Two qubits, and one mode with transverse coupling

With Pauli matrices X, Y, Z and an untruncated oscillator a, in units of a's quantum,
H = Z₁ + Z₂ + a†a + (0.4X₁ + 0.2X₂)(a + a†).
Bound the ground energy E from below, by sums of squares and by constraints on the ground state's moments.

Bounds are rounded outwards (lower ones down, upper ones up). Gaps and percentages come from the printed numbers.

H is real and commutes with Z₁Z₂(−1)^(a†a). A Ritz state with up to 6 quanta gives E ≤ −2.07181423, which is S ≈ 0.0718 below the uncoupled level at −2.000. Dropping the square A†A with A = 0.4X₁ + 0.2X₂ + a leaves −0.2 + Z₁ + Z₂ − 0.16X₁X₂, so E ≥ −2.2064, a gap of 1.9 S.

Any other squares A†A may be dropped too, if what remains acts on the qubits alone. Letting A combine a, a† and qubit operators of the same symmetry gives −2.0733, closing 99% of that gap. Further terms in A, the best pair first, with the runners-up in brackets:
X₁X₂a and X₁X₂a†: −2.0718179, 99.997% closed (in their place, the pair with Z₁a would reach about −2.0718687 and that with Z₁Z₂a −2.0718882).

Pruned and rounded, such a certificate is H = R + Σ Qᵢⱼvᵢ†vⱼ, with Q positive semidefinite and given by its lower triangle:
v = (X₁, iY₁, X₂, iY₂, a, a†),
Q = [0.467; −0.428, 0.411; 0.143, −0.13, 0.243; −0.136, 0.132, −0.236, 0.235; 0.271, −0.13, 0.135, −0.069, 0.952; 0.129, −0.13, 0.065, −0.069, 0, 0.048].
Expanding reproduces H's terms with oscillators, here up to adjoints:
X₁a: 0.271 + 0.129 = 0.4
X₂a: 0.135 + 0.065 = 0.2
a†a: 0.952 + 0.048 = 1
iY₁a: 0.13 − 0.13 = 0
iY₂a: 0.069 − 0.069 = 0
What remains is R = −1.404 + 0.144Z₁ + 0.528Z₂ − 0.286X₁X₂ − 0.264Y₁Y₂, whose lowest eigenvalue gives E ≥ −2.077. This short version closes 96% of the first gap.

Allowing every A that is linear in the oscillator is the same as minimizing ⟨H⟩ over moments of degree 2 with all ⟨A†A⟩ ≥ 0, and gives −2.07181425. An eigenstate also has ⟨[H, O]⟩ = 0.
A ground state has ⟨O†[H, O]⟩ ≥ 0 as well, since O cannot lower its energy. One case limits the fourth moment:
O = a²: ⟨0.8X₁a†²a + 0.4X₂a†²a + 2a†²a²⟩ ≤ 0.

With O running over the products whose commutator fits the degree, and ⟨Oᵢ†[H, Oⱼ]⟩ a positive matrix, these constraints leave the bound at −2.07181425, a gap of 2.8e-7 S, both at degree 2 (27 moments, 30 ms) and at degree 4 (65 moments, 50 ms). The solver's residuals are bounded with the ground state's ‖aᵏψ‖ ≤ 0.6ᵏ, which follows from taking those powers for O. Maximizing ⟨H⟩ under all the constraints gives E ≤ −2.0718142 with no trial state.

With ⟨H⟩ held below the Ritz bound, the squares and commutators of degree 4, with the limits on fourth moments, enclose these moments of the equal mixture of ground states:
moment | optimum with squares of degree 2 (uncertified) | proved
⟨Z₁⟩ | −0.960 | [−0.9598, −0.9597]
⟨Z₂⟩ | −0.988 | [−0.9884, −0.9883]
⟨X₁a⟩ | −0.152 | [−0.1522, −0.1521]
⟨X₂a⟩ | −0.084 | [−0.0836, −0.0835]
⟨a²⟩ | 0.078 | [0.0775, 0.0776]
⟨a†a⟩ | 0.031 | [0.0312, 0.0313]